Two-sided bounds on the three lowest D° levels of charges −3, −1, +6 with masses 1, 1, ∞

Particles 1, 2 and 3 have charges −3, −1, +6 and masses 1, 1, ∞, and move in continuous space. With ħ = 1,
H = p₁²/2 + p₂²/2 − 18/r₁ − 6/r₂ + 3/r₁₂,
where r₁ and r₂ are measured from particle 3.
The D° sector has L = 2 and odd parity. It has no s orbitals, so its continuum starts at E∞ = −40.5, the 2p energy of the pair (1, 3). Enclose its lowest levels E₁ ≤ E₂ ≤ E₃, relative to the binding energies Bₖ = E∞ − Eₖ.

Bounds and the final ranges are rounded outwards (lower ends down, upper ends up). Gaps, shortfalls and percentages in the text come from the printed numbers, unless stated otherwise.

Dropping the repulsion. Removing the positive term 3/r₁₂ lowers every level and leaves the hydrogenic energies −162/n₁² − 18/n₂², of which those with both particles above 2p lie in the continuum. So E₁ ≥ −42.50000 (2p3d), E₂ ≥ −41.62500 (2p4d), E₃ ≥ −41.22000 (2p5d) and E₄ ≥ −41.00000 (2p6d). Particle 1's orbital is named first, and the two are coupled to L = 2. The radial functions begin 2p ∝ r₁ exp(−9r₁), 3d ∝ r₂² exp(−2r₂), 4d ∝ r₂²(1 − 0.5r₂) exp(−1.5r₂), 5d ∝ r₂²(1 − 0.8r₂ + 0.137r₂²) exp(−1.2r₂) and 6d ∝ r₂²(1 − r₂ + (2/7)r₂² − (1/42)r₂³) exp(−r₂).

Bazley's projection. Part of the repulsion can be put back: summed over the lowest j of these states, Cauchy–Schwarz gives 1/r₁₂ ≥ Σ |m⟩(D⁻¹)ₘₙ⟨n| with Dₘₙ = ⟨m|r₁₂|n⟩. For 2p3d, 2p4d, 2p5d and 2p6d,
D ≈ [1.77, −0.558, −0.218, −0.127; −0.558, 3.51, −1.03, −0.402; −0.218, −1.03, 5.76, −1.58; −0.127, −0.402, −1.58, 8.51],
3D⁻¹ ≈ [1.83, 0.343, 0.150, 0.0713; 0.343, 0.982, 0.214, 0.0912; 0.150, 0.214, 0.599, 0.123; 0.0713, 0.0912, 0.123, 0.381],
whose diagonal keeps 93%, 88%, 84% and 77% of their mean repulsions 1.97, 1.11, 0.714 and 0.496. Adding such a matrix, unrounded, to the j energies and diagonalizing gives the bounds below, for some of the j tried. States left out keep their energies, and are named in brackets where they set a bound.
j | up to | E₁ ≥ | E₂ ≥ | E₃ ≥ | E₄ ≥
1 | 2p3d | −41.62500 (2p4d) | −41.22000 (2p5d) | −41.00000 (2p6d) | −40.86735 (2p7d)
2 | 2p4d | −41.22000 (2p5d) | −41.00600 | −41.00000 (2p6d) | −40.86735 (2p7d)
3 | 2p5d | −41.00806 | −41.00000 (2p6d) | −40.86735 (2p7d) | −40.78125 (2p8d)
4 | 2p6d | −41.00806 | −40.86735 (2p7d) | −40.78469 | −40.78125 (2p8d)
5 | 2p7d | −41.00806 | −40.78472 | −40.78125 (2p8d) | −40.72223 (2p9d)
6 | 2p8d | −41.00806 | −40.78472 | −40.72223 (2p9d) | −40.68179
7 | 2p9d | −41.00806 | −40.78472 | −40.68179 | −40.68000 (2p10d)
8 | 2p10d | −41.00806 | −40.78472 | −40.68179 | −40.64877 (2p11d)
9 | 2p11d | −41.00806 | −40.78472 | −40.68179 | −40.62604
14 | 2p16d | −41.00806 | −40.78472 | −40.68179 | −40.62604

Temple and Lehmann. Take the bound on E₄, rounded down, as ρ = −40.6261. No level lies between E₃ and ρ, so (H − E₃)(H + 40.6261) ≥ 0. Any ψ with ⟨H⟩ < −40.6261 and variance σ² then gives E₃ ≥ ⟨H⟩ − σ²/(−40.6261 − ⟨H⟩). Temple's bound uses the third Rayleigh–Ritz function, and Lehmann's the function that maximizes the right-hand side, among
ψ = [Aw₂P(Ω) + Aw₁P(Ω − 2)] exp(−9r₁ − 0.6r₂) + [Aw₂P(Ω − 2) + Aw₁P(Ω − 3)] exp(−9r₁ − 2.3r₂) + [Aw₂P(Ω − 1) + Aw₁P(Ω − 2)] exp(−10r₁ − 10r₂),
where wⱼ = xⱼ + iyⱼ, A = w₁z₂ − z₁w₂, and each P(n) is any polynomial of degree n in r₁, r₂, r₁₂ (absent for n < 0). For φ = Aw₂ exp(−9r₁ − 0.6r₂), with θᵢ the angle at particle i,
Hφ/φ ≈ −40.68 − 4.2/r₂ + 3/r₁₂,
[H, r₁₂]φ/φ ≈ −5/r₁₂ + 9 cos θ₁ + 0.6 cos θ₂ + w₁/(w₂r₁₂),
so a factor 1 + 0.75r₁₂ cancels φ's pole at r₁₂ = 0. The table gives the Ritz upper bound, that function's variance, the two lower bounds, and the gap from Lehmann to Ritz.
Ω | terms | Ritz | σ² | Temple | Lehmann | gap/B₃ | seconds
1 | 5 | −13.79 | 147 | – | – | – | 0.02
2 | 17 | −40.680 | 0.00173 | −40.713 | −40.705 | 0.14 | 0.08
3 | 43 | −40.6808 | 3.07e-4 | −40.6865 | −40.6847 | 0.022 | 0.2
4 | 89 | −40.680875 | 1.452e-5 | −40.68115 | −40.68105 | 9.7e-4 | 0.5
5 | 161 | −40.6808758 | 1.12e-6 | −40.680897 | −40.680891 | 8.4e-5 | 1
6 | 265 | −40.68087586 | 5.75e-8 | −40.6808770 | −40.68087654 | 3.8e-6 | 4
Up to Ω = 1 the Ritz value exceeds −40.6261, so no lower bound is given. Interval arithmetic certifies −40.68087654 ≤ E₃ ≤ −40.68087586, and the upper bound gives the scale B₃ ≈ 0.1809.

A certificate of 10 terms:
ψ = (1 − 0.355r₂ − 0.00101r₁₂ + 0.0168r₂² − 0.00000123r₁r₂ + 0.00146r₂³ + 0.00000486r₁₂³) Aw₂ exp(−9r₁ − 0.6r₂) + (0.127 + 0.323r₁₂) Aw₂ exp(−9r₁ − 2.3r₂) + (12.4r₂r₁₂) Aw₂ exp(−10r₁ − 10r₂)
has ⟨H⟩ ≈ −40.67993 and σ² ≈ 2.87e-4. Subtracting 2.87e-4/0.05383 gives E₃ ≥ −40.6853, which is 0.024 B₃ short of the upper bound. Refitting without each term in turn, with unrounded coefficients, multiplies the shortfall by 2.9, 1.9, 1.1, 1.1, 1.0, 1.3, 1.1, 1.0, 3.1, 1.1. With so few terms the bound is still weaker than Bazley's −40.68179.

Where the slack in E₃ is. By quadrature, each range of the larger distance holds these shares of the Ritz function's probability and variance:
max(r₁, r₂) | probability at Ω = 4 | σ² at Ω = 2 | σ² at Ω = 4
below 0.1 | < 0.1% | < 0.1% | 0.5%
0.1 to 1 | 0.2% | 41.2% | 61.5%
1 to 10 | 25.8% | 56.5% | 34.5%
10 to 30 | 74.0% | 2.3% | 3.5%
above 30 | < 0.1% | < 0.1% | < 0.1%

Level 2. The lower bound on E₃, rounded down, now serves as ρ = −40.681, with
ψ = [Aw₂P(Ω) + Aw₁P(Ω − 2)] exp(−9r₁ − 0.58r₂) + [Aw₂P(Ω − 1) + Aw₁P(Ω − 2)] exp(−10r₁ − 10r₂). Its first term has Hφ/φ ≈ −40.6682 − 4.26/r₂ + 3/r₁₂.
Ω | terms | Ritz | σ² | Temple | Lehmann | gap/B₂ | seconds
1 | 5 | −40.760 | 0.00346 | −40.804 | −40.795 | 0.12 | 0.02
2 | 16 | −40.77814 | 0.003582 | −40.816 | −40.7853 | 0.025 | 0.07
3 | 38 | −40.78226 | 0.00306 | −40.813 | −40.7842 | 0.0069 | 0.1
4 | 75 | −40.78285 | 0.00198 | −40.803 | −40.78328 | 0.0015 | 0.2
5 | 131 | −40.78293 | 0.00104 | −40.794 | −40.78317 | 8.5e-4 | 0.9
6 | 210 | −40.78295 | 4.61e-4 | −40.7875 | −40.78316 | 7.4e-4 | 2
So −40.78316 ≤ E₂ ≤ −40.78295, and the upper bound gives the scale B₂ ≈ 0.2830.

A certificate of 9 terms:
ψ = (1 − 0.974r₂ + 0.116r₂² + 0.0344r₁r₂ − 0.0344r₁r₁₂ + 0.000107r₁₂² + 0.00574r₂³ − 0.00562r₁r₂² + 0.00562r₁r₂r₁₂) Aw₂ exp(−9r₁ − 0.58r₂)
has ⟨H⟩ ≈ −40.71806 and σ² ≈ 0.0024547. Subtracting 0.0024547/0.03706 gives E₂ ≥ −40.7843, which is 0.0048 B₂ short of the upper bound. Refitted without each term in turn, the shortfall grows by factors of 1.1, 1.5, 1.5, 1.3, 1.3, 1.0, 1.7, 1.3, 1.3.

Lehmann's bound on E₂ at Ω = 4, with other proved values of ρ, each rounded down, and its shortfall from the upper bound −40.78295:
level that ρ bounds, and how | ρ | E₂ ≥ | shortfall/B₂
E₃, Bazley, j = 5 | −40.78125 | −41.01 | 0.80
E₃, Bazley, j = 14 | −40.682 | −40.78475 | 0.0064
E₃, as above | −40.681 | −40.78328 | 0.0012

Level 1. The lower bound on E₂, rounded down, now serves as ρ = −40.784, with
ψ = [Aw₂P(Ω) + Aw₁P(Ω − 2)] exp(−9r₁ − 1.7r₂) + [Aw₂P(Ω − 1) + Aw₁P(Ω − 2)] exp(−10r₁ − 10r₂). Its first term has Hφ/φ ≈ −41.945 − 0.9/r₂ + 3/r₁₂.
Ω | terms | Ritz | σ² | Temple | Lehmann | gap/B₁ | seconds
0 | 1 | −40.77 | 0.296 | – | – | – | 0.01
1 | 5 | −40.959 | 0.0872 | −41.46 | −41.16 | 0.40 | 0.02
2 | 16 | −40.995 | 0.0363 | −41.17 | −41.017 | 0.044 | 0.08
3 | 38 | −41.0025 | 0.0112 | −41.054 | −41.0057 | 0.0063 | 0.2
4 | 75 | −41.00383 | 0.00232 | −41.015 | −41.00422 | 7.7e-4 | 0.4
5 | 131 | −41.004009 | 3.52e-4 | −41.0057 | −41.004053 | 8.7e-5 | 1
6 | 210 | −41.0040300 | 4.60e-5 | −41.00424 | −41.0040345 | 8.9e-6 | 3
Up to Ω = 0 the Ritz value exceeds −40.784, so no lower bound is given. At Ω = 2, by the unrounded values, Lehmann gives up about 0.0063 in ⟨H⟩ to cut σ² from 0.0363 to 0.00556. So −41.0040345 ≤ E₁ ≤ −41.0040300, and the upper bound gives the scale B₁ ≈ 0.5040.

A certificate of 8 terms:
ψ = (1 + 0.75r₂ + 0.25r₁₂ − 0.19r₁r₂ + 0.19r₁r₁₂ − 0.076r₁₂² + 0.16r₂³ + 0.0083r₁₂³) Aw₂ exp(−9r₁ − 1.7r₂)
has ⟨H⟩ ≈ −40.99991 and σ² ≈ 0.00169. Subtracting 0.00169/0.21591 gives E₁ ≥ −41.0078, which is 0.0075 B₁ short of the upper bound. Refitted without each term in turn, the shortfall grows by factors of 14, 7.7, 2.6, 2.4, 2.4, 1.7, 40, 1.4.

What mattered for E₁. With the space at Ω = 4 restricted in one way at a time, the unrounded bounds lie this far from the unrounded Ritz value at Ω = 6, in units of B₁:
restriction | terms | Ritz above | Lehmann below
full space | 75 | 3.9e-4 | 3.6e-4
without exp(−10r₁ − 10r₂) | 45 | 5.9e-4 | 0.0011
no r₁₂ in P | 37 | 7.7e-4 | 0.046
even powers of r₁₂ in P | 49 | 4.1e-4 | 0.0068
P linear in r₁₂ | 59 | 3.9e-4 | 7.8e-4
P quadratic in r₁₂ | 70 | 3.9e-4 | 3.6e-4
only the factor Aw₂ | 55 | 3.9e-4 | 8.0e-4
exact cusps for each factor and exponential | 46 | 5.8e-4 | 0.0056

Bazley's slack. At j = 14, with an eigenvector of about 0.718 2p4d − 0.684 2p3d − 0.13 2p5d + 0.0012 2p8d + …, the bound E₁ ≥ −41.00806 falls short of the best upper bound by 0.0080 B₁. By the unrounded bounds, adding the single state 3p3d recovers 1.4% of the shortfall, 3d3p 8.2%, 3d4p 0.61%, 3d4f 31% and 4p3d 0.13%. Adding 3p4d recovers under 0.001%. These gains needn't add, and these states together recover 40%.

What follows. Far out, particle 2 feels −3/r, so B = 4.5/ν² defines an effective quantum number ν. The last 3 columns show how far each lower bound falls short of the best upper one, divided by that level's scale.
k | Bₖ | ν | no repulsion | Bazley | Lehmann
1 | 0.5040300 to 0.5040345 | 2.987 to 2.988 | 3.0 | 0.0080 | 8.9e-6
2 | 0.28295 to 0.28316 | 3.986 to 3.988 | 3.0 | 0.0063 | 7.4e-4
3 | 0.18087586 to 0.18087654 | 4.987 to 4.988 | 3.0 | 0.0051 | 3.8e-6